Two-electron density-matrix bounds for GeO⁻, (11e, 8o)

The bond length is set to 1.69 Å. H is the Coulomb Hamiltonian of 11 electrons in the 8 natural orbitals of a ²B₁ CASSCF/def2-SVP solution, with 15 inner orbitals (8 a₁, 1 a₂, 3 b₁, 3 b₂) kept full. This finite model is defined by its integrals in double precision, and its lower bounds say nothing about the continuum.

Orbitals (C2v labels; main atomic weights):
1 (a₁): σ on O; O 2s 83%, Ge 4s 8%
2 (a₁): σ on Ge; Ge 4s 79%, Ge 4p 11%
3 (b₁): π; O 2p 80%, Ge 4p 20%
4 (a₁): σ; O 2p 71%, Ge 4p 23%
5 (b₂): π; O 2p 75%, Ge 4p 24%
6 (b₁): π*; Ge 4p 78%, O 2p 19%
7 (b₂): π*; Ge 4p 67%, O 2p 24%
8 (a₁): σ*; Ge 4p 49%, O 2p 16%, non-valence 16%

The determinant Φ with occupations |22222100⟩ and unpaired spins up lies at −2149.8495 hartree. E is H's lowest doublet eigenvalue, in millihartree (mEh) from there, and −E will be called the correlation energy. How closely does each positivity condition bound E, and what does it forbid?

Energy bounds are rounded outwards (lower ones down, upper ones up). The gaps and percentages that follow come from the printed numbers, and are rounded down where marked ≥.

⟨H⟩ is linear in the one- and two-electron density matrices (the moments), so its minimum under conditions that every state obeys is a lower bound, here certified in interval arithmetic. The minimizing moments are called the optimum. With annihilators a, occupations n = a†a and their total N, ⟨B†B⟩ ≥ 0 for any linear combination B of monomials aa (D), a†a† (Q) or a†a (G). For aaa (T1) or a†aa (T2), the three-electron terms cancel in ⟨B†B + BB†⟩ ≥ 0. With S_z = S = 1/2, the sum rules are ⟨X(N↑ − 6)⟩ = ⟨X(N↓ − 5)⟩ = ⟨XS₊⟩ = 0 for X = 1 or a†a. They fix 15 ↑↑, 30 ↑↓ and 10 ↓↓ electron pairs, and 1, 6 and 3 hole pairs. The 876 distinct moments fill blocks of these sizes.
operators | A₁ | A₂ | B₁ | B₂
D, Q, ΔS_z = 0 | 24 | 8 | 16 | 16
D, Q, ΔS_z = ±1 | 8 | 4 | 8 | 8
G, ΔS_z = 0 | 48 | 16 | 32 | 32
G, ΔS_z = ±1 | 24 | 8 | 16 | 16
T1, ΔS_z = ±1/2 | 64 | 48 | 56 | 56
T1, ΔS_z = ±3/2 | 12 | 16 | 14 | 14
T2, ΔS_z = ±1/2 | 224 | 144 | 184 | 184
T2, ΔS_z = ±3/2 | 64 | 48 | 56 | 56

H couples Φ by V = 156 mEh to a function with occupations |22220120⟩ that lies Δ = 744 above it, so those two alone reach about Δ/2 − √(V² + Δ²/4) = −31. Full CI (252 ²B₁ functions) gives a state Ψ with the leading weights |22222100⟩ 0.933, |22220120⟩ 0.021, |22211111⟩ 0.014, |22121210⟩ 0.014, |22202102⟩ 0.0058, |22112201⟩ 0.0051 and occupations 1.999, 1.996, 1.978, 1.966, 1.923, 1.022, 0.081, 0.037. Ψ proves E ≤ −96.522 and is numerically exact, so a lower bound's gap to that is its own slack. Among cheaper upper bounds, CISD (57 functions) gives −89.3, CISDT (152 functions) gives −92.9 and CISDTQ (234 functions) gives −96.17, with excitations counted by orbital occupations.

In the ladder, Pauli caps each spin orbital at one electron. An eigenvalue is the least value of a condition's mean square over B with coefficients of norm 1, and the last column has those below −10⁻⁵ of the next two conditions, at each optimum.
conditions | E ≥ | gap | gap over −E | seconds | eigenvalues
D | −9847 | 9750.478 | 10102% | 0.4 | Q −4.4, G −24
D+Pauli | −7070 | 6973.478 | 7225% | 0.3 | Q −1.0, G −7.6
DQ | −484 | 387.478 | 401% | 0.8 | G −0.97, T1 −0.30
DG | −121.0 | 24.478 | 25% | 0.9 | Q −0.067, T1 −0.047
DQG | −102.30 | 5.778 | 6.0% | 1.0 | T1 −0.0030, T2 −0.0057
DQG+T1 | −100.88 | 4.358 | 4.5% | 2.0 | T2 −0.0032
DQG+T2 | −97.006 | 0.484 | 0.50% | 14 | –
DQG+T1+T2 | −97.006 | 0.484 | 0.50% | 14 | –

D alone lets orbital 2 [σ on Ge] hold 5.08 electrons, and Pauli closes 28% of the D gap.

The D+Pauli optimum violates Q, for example on orbital 2 [σ on Ge]. For B = a†₂↑a†₂↓, B†B = (1−n₂↑)(1−n₂↓) = 1 − n₂↑ − n₂↓ + n₂↑n₂↓ has the mean 0.002 in Ψ, but −0.798 in that optimum. In all, Q closes 94% of the D+Pauli gap. Imposing this inequality alone gives E ≥ −7037, or 0.5% of the gain from Q.

The DQ optimum violates G, for example on orbitals 4 [σ], 5 [π], 7 [π*] and 8 [σ*]. Take B₁ = a†₇↓a₅↓, B₂ = a†₅↑a₇↑ and B₃ = a†₄↓a₈↓.
rounded mean of | Ψ | DQ
B₁†B₁ = n₅↓(1−n₇↓) = n₅↓ − n₅↓n₇↓ | 0.961 | 0.845
B₂†B₂ = (1−n₅↑)n₇↑ = n₇↑ − n₅↑n₇↑ | 0.039 | 0.151
B₃†B₃ = (1−n₄↓)n₈↓ = n₈↓ − n₄↓n₈↓ | 0.016 | 0.140
B₁†B₂ = a†₅↓a₇↓a†₅↑a₇↑ = a†₅↑a†₅↓a₇↓a₇↑ | −0.143 | −0.357
B₁†B₃ = a†₅↓a₇↓a†₄↓a₈↓ = −a†₄↓a†₅↓a₈↓a₇↓ | 0.051 | 0.342
B₂†B₃ = a†₇↑a₅↑a†₄↓a₈↓ = −a†₄↓a†₇↑a₈↓a₅↑ | −0.015 | 0.000
For B = B₁ + B₂ − B₃, the last column gives ⟨B†B⟩ = 0.845 + 0.151 + 0.140 − 2×0.357 − 2×0.342 − 2×0.000 = −0.262, against 0.658 in Ψ. In all, G closes 99% of the DQ gap. Imposing this 3×3 block alone gives E ≥ −472, or 3.1% of the gain from G. All of G on these 4 orbitals gives E ≥ −341, or 37% of that gain.

The DG optimum violates Q, for example on orbitals 5 [π] and 7 [π*]. Take B₁ = a†₇↑a†₇↓ and B₂ = a†₅↑a†₅↓.
rounded mean of | Ψ | DG
B₁†B₁ = (1−n₇↑)(1−n₇↓) = 1 − n₇↑ − n₇↓ + n₇↑n₇↓ | 0.945 | 0.906
B₂†B₂ = (1−n₅↑)(1−n₅↓) = 1 − n₅↑ − n₅↓ + n₅↑n₅↓ | 0.024 | 0.019
B₁†B₂ = a₇↓a₇↑a†₅↑a†₅↓ = a†₅↑a†₅↓a₇↓a₇↑ | −0.143 | −0.171
In the last column the cross term's size exceeds the Cauchy–Schwarz limit √(0.906×0.019) = 0.131. For B = B₁ + 4B₂, ⟨B†B⟩ = 0.906 + 16×0.019 − 8×0.171 = −0.158, against 0.185 in Ψ. In all, Q closes 76% of the DG gap. Imposing this 2×2 block alone gives E ≥ −120.7, or 1.6% of the gain from Q. All of Q on these 2 orbitals gives E ≥ −120.2, or 4.3% of that gain.

The DQG optimum violates T1, for example on orbitals 2 [σ on Ge], 5 [π] and 7 [π*]. Take B₁ = a₅↓a₂↓a₂↑ and B₂ = a₇↓a₇↑a₅↓ (braces are anticommutators).
rounded mean of | Ψ | DQG
{B₁†, B₁} = n₂↑n₂↓n₅↓ + (1−n₂↑)(1−n₂↓)(1−n₅↓) = 1 − n₂↑ − n₂↓ − n₅↓ + n₂↑n₂↓ + n₂↑n₅↓ + n₂↓n₅↓ | 0.9608 | 0.9595
{B₂†, B₂} = n₅↓n₇↑n₇↓ + (1−n₅↓)(1−n₇↑)(1−n₇↓) | 0.0023 | 0.0015
{B₁†, B₂} = [n₅↓ + (1−n₅↓)]a†₂↑a†₂↓a₇↓a₇↑ = a†₂↑a†₂↓a₇↓a₇↑ | −0.0361 | −0.0492
In the last column the cross term's size exceeds the Cauchy–Schwarz limit √(0.9595×0.0015) = 0.0379. For B = B₁ + 14B₂, ⟨B†B + BB†⟩ = 0.9595 + 196×0.0015 − 28×0.0492 = −0.1241, against 0.4008 in Ψ. In all, T1 closes 25% of the DQG gap. Imposing this 2×2 block alone gives E ≥ −102.28, or 1.4% of the gain from T1. All of T1 on these 3 orbitals gives E ≥ −102.27, or 2.1% of that gain.

The DQG optimum violates T2, for example on orbitals 4 [σ], 7 [π*] and 8 [σ*]. Take B₁ = a†₇↑a₈↓a₄↑ and B₂ = a†₇↓a₈↓a₄↓.
rounded mean of | Ψ | DQG
{B₁†, B₁} = n₄↑(1−n₇↑)n₈↓ + (1−n₄↑)n₇↑(1−n₈↓) = n₇↑ − n₄↑n₇↑ + n₄↑n₈↓ − n₇↑n₈↓ | 0.0083 | 0.0067
{B₂†, B₂} = n₄↓(1−n₇↓)n₈↓ + (1−n₄↓)n₇↓(1−n₈↓) | 0.0020 | −0.0003
{B₁†, B₂} = −[n₈↓ + (1−n₈↓)]a†₄↑a†₇↓a₇↑a₄↓ = −a†₄↑a†₇↓a₇↑a₄↓ | −0.0018 | −0.0043
The last column's −0.0003 for B₂ is already impossible, and the cross term makes it worse. For B = B₁ + 2B₂, ⟨B†B + BB†⟩ = 0.0067 − 4×0.0003 − 4×0.0043 = −0.0117, against 0.0091 in Ψ. In all, T2 closes 92% of the DQG gap. Imposing this 2×2 block alone gives E ≥ −102.22, or 1.5% of the gain from T2. All of T2 on these 3 orbitals gives E ≥ −102.15, or 2.8% of that gain.

The DQG+T1 optimum violates T2, for example on orbitals 1 [σ on O] and 6 [π*]. For B = a†₁↑a₆↓a₁↓, {B†, B} = (1−n₁↑)n₁↓n₆↓ + n₁↑(1−n₁↓)(1−n₆↓) = n₁↑ − n₁↑n₁↓ − n₁↑n₆↓ + n₁↓n₆↓ has the mean 0.00021 in Ψ, but −0.00018 in that optimum. In all, T2 closes 89% of the DQG+T1 gap. Imposing this inequality alone gains next to nothing. All of T2 on these 2 orbitals gains next to nothing.

The optima's moments, here and above, are uncertified. In this selection, n with no arrow counts both spins, and S is an orbital's spin.
rounded mean of | Ψ | DQG+T1+T2 | DQG+T1 | DQG | DQ
n₁ | 1.999 | 1.999 | 1.998 | 1.998 | 1.997
n₂ | 1.996 | 1.996 | 1.994 | 1.992 | 1.956
n₃ | 1.978 | 1.977 | 1.974 | 1.973 | 1.805
n₄ | 1.966 | 1.965 | 1.962 | 1.962 | 1.718
n₅ | 1.923 | 1.923 | 1.917 | 1.916 | 1.696
n₆ | 1.022 | 1.022 | 1.026 | 1.028 | 1.189
n₇ | 0.081 | 0.081 | 0.089 | 0.092 | 0.319
n₈ | 0.037 | 0.038 | 0.040 | 0.040 | 0.321
a†₇↑a†₇↓a₅↓a₅↑ | −0.143 | −0.144 | −0.151 | −0.151 | −0.357
a†₈↑a†₈↓a₄↓a₄↑ | −0.079 | −0.081 | −0.085 | −0.088 | −0.329
a†₇↑a†₇↓a₂↓a₂↑ | −0.036 | −0.037 | −0.042 | −0.049 | −0.055
S₅·S₇ | −0.020 | −0.019 | −0.021 | −0.020 | −0.006
S₄·S₈ | −0.014 | −0.014 | −0.015 | −0.014 | 0.000

So −97.006 ≤ E ≤ −96.522. CISD provably holds at least 89.3/102.30 ≥ 87.2% of the correlation energy by DQG, and 89.3/97.006 ≥ 92.0% by DQG+T1+T2.